Lowest level of a polyomino of 15 squares with hard, free and attractive walls

· · · A ·
B · C D ·
E F G H I
J K L M N
O · · · ·

In the union of these 15 unit squares, a particle has the energy ∫|∇ψ|² + ∮αψ², so that ∂ψ/∂n + αψ = 0 on the boundary. Here α = −1 along the left of C and the right of AD; α = 0 (free, or Neumann) along the right of B, the bottom of KLMN and the top of I; and α = ∞ (hard, ψ = 0) on every other wall. Bound the lowest eigenvalue λ, in the continuum, and decide its sign. Where is the coarse lower bound's slack?

Bounds are rounded outwards (lower ones down, upper ones up). Gaps come from the printed numbers.

Along a straight run of squares, the energy per unit probability is at least the lowest level of an interval with the same length and end coefficients.

direction | runs | length | α at the ends | level ≥
along x | A | 1 | −1, ∞ | 0
along x | B | 1 | 0, ∞ | 2.467
along x | CD | 2 | −1, −1 | −1.440
along x | EFGHI, JKLMN | 5 | ∞, ∞ | 0.394
along x | O | 1 | ∞, ∞ | 9.869
along y | ADHM | 4 | 0, ∞ | 0.154
along y | BEJO | 4 | ∞, ∞ | 0.616
along y | CGL | 3 | 0, ∞ | 0.274
along y | FK | 2 | 0, ∞ | 0.616
along y | IN | 2 | 0, 0 | 0

No square's two runs are cheaper than D's, so slicing gives λ ≥ −1.286.

From above, try a piecewise bilinear ψ with these corner values:

 ·  ·  ·  0  0  ·
 0  0  0  0 19  ·
 0  0  0 11 15  0
 0  3  9 14 11  0
 0  0 11 15 11  0
 0  0  ·  ·  ·  ·

Summed over A to O, ∫|∇ψ|² = (1444 + 0 + 484 + 1092 + 36 + 306 + 636 + 52 + 1054 + 36 + 460 + 136 + 76 + 726 + 0)/6 = 3269/3 and ∫ψ² = (1444 + 0 + 484 + 5046 + 36 + 468 + 2910 + 5866 + 2044 + 36 + 1414 + 5470 + 5890 + 1452 + 0)/36 = 8140/9. The integral of ψ² is 1232/3 where α = −1. So λ ≤ 6111/8140 ≤ 0.7508.

Hersch's method gives each shared edge its own number p, and adds p∫ψ² over that edge to the energy on one side and −p∫ψ² on the other, which changes nothing in total. Each square then separates into intervals with these Robin coefficients at their ends (α at walls), and λ is at least the lowest square's level. The table gives each interval's two coefficients and its ground state, with rounded constants and coordinates measured within the square, and adds up the exact levels, each rounded down.

square | x ends: ground state | y ends: ground state | level ≥
A | (∞, −1): x | (−0.8, ∞): sin(0.759(1−y)) | 0.576
B | (∞, 0): sin(πx/2) | (−1.6, ∞): sinh(1.43(1−y)) | 2.467 − 2.031 = 0.436
C | (−1, −1): cosh(1.54x − 0.77) | (0.2, ∞): sin(1.69(1−y)) | −2.383 + 2.851 = 0.468
D | (1, −1): exp(x) | (0.7, 0.8): cos(1.15y − 0.55) | −1.000 + 1.328 = 0.328
E | (∞, −0.8): sin(0.759x) | (−0.7, 1.6): sinh(0.412(1−y) + 0.26) | 0.576 − 0.170 = 0.406
F | (0.8, −1.3): cosh(1.35x + 0.68) | (−0.1, ∞): sin(1.50(1−y)) | −1.811 + 2.263 = 0.452
G | (1.3, −0.3): sin(0.674x + 0.48) | (0.1, −0.2): cosh(0.352y + 0.29) | 0.453 − 0.125 = 0.328
H | (0.3, 1): cos(1.04x − 0.28) | (0.2, −0.7): cosh(0.872y + 0.23) | 1.089 − 0.761 = 0.328
I | (−1, ∞): (1−x) | (0.4, 0): cos(0.593(1−y)) | 0.351
J | (∞, −1.6): sinh(1.43x) | (3.1, 0.7): sin(1.54y + 0.46) | −2.031 + 2.364 = 0.333
K | (1.6, −0.5): sin(0.468x + 0.28) | (0, 0.1): cos(0.311y) | 0.218 + 0.096 = 0.314
L | (0.5, 0): cos(0.653(1−x)) | (0, −0.1): cosh(0.322y) | 0.426 − 0.104 = 0.322
M | (0, 0.7): cos(0.751x) | (0, −0.2): cosh(0.463y) | 0.563 − 0.215 = 0.348
N | (−0.7, ∞): sin(0.921(1−x)) | (0, −0.4): cosh(0.678y) | 0.847 − 0.460 = 0.387
O | (∞, ∞): sin(πx) | (∞, −3.1): sinh(3.09y) | 9.869 − 9.531 = 0.338

Hence λ ≥ 0.314, set by K. Subdividing tightens this. Each row below uses the optimal p on its grid for the lower bound, and Rayleigh–Ritz with piecewise biquadratic functions for the upper one. The best trial state's kinetic energy is 1.32. Graded parts grow as 1:3:5:… from both ends.

parts per side | numbers p | functions | lower | upper | gap/kinetic energy | time
1 | 19 | 53 | 0.363 | 0.605 | 18% | 8 ms
2 equal | 98 | 229 | 0.449 | 0.581 | 10% | 20 ms
4 graded | 436 | 941 | 0.509 | 0.561 | 3.9% | 0.1 s
8 graded | 1832 | 3805 | 0.535 | 0.555 | 1.5% | 0.2 s
16 graded | 7504 | 15293 | 0.5447 | 0.5518 | 0.54% | 0.8 s

The attraction is too weak to pull λ below zero, which the printed certificate is the first to prove.

With undivided squares, the best p makes all 15 levels equal, and their Lagrange multipliers act as probabilities. On the best trial state the 15 inequalities have a total slack of 0.5518 − 0.363 ≈ 0.19. The shares, uncertified, are:

square | multiplier | trial probability | slack
D | 30.5% | 25.4% | 34.2%
H | 15.6% | 16.6% | 19.4%
M | 8.8% | 13.0% | 0.7%
L | 9.3% | 12.0% | 1.4%
G | 10.7% | 9.1% | 13.9%
A | 7.6% | 6.1% | 2.5%
I | 3.2% | 4.8% | 3.0%
K | 3.7% | 3.9% | 2.6%
C | 6.5% | 3.9% | 16.1%
N | 2.0% | 3.2% | 0.2%
F | 1.6% | 1.5% | 4.4%
J | 0.3% | 0.3% | 0.8%
the other three together | 0.2% | 0.2% | 0.8%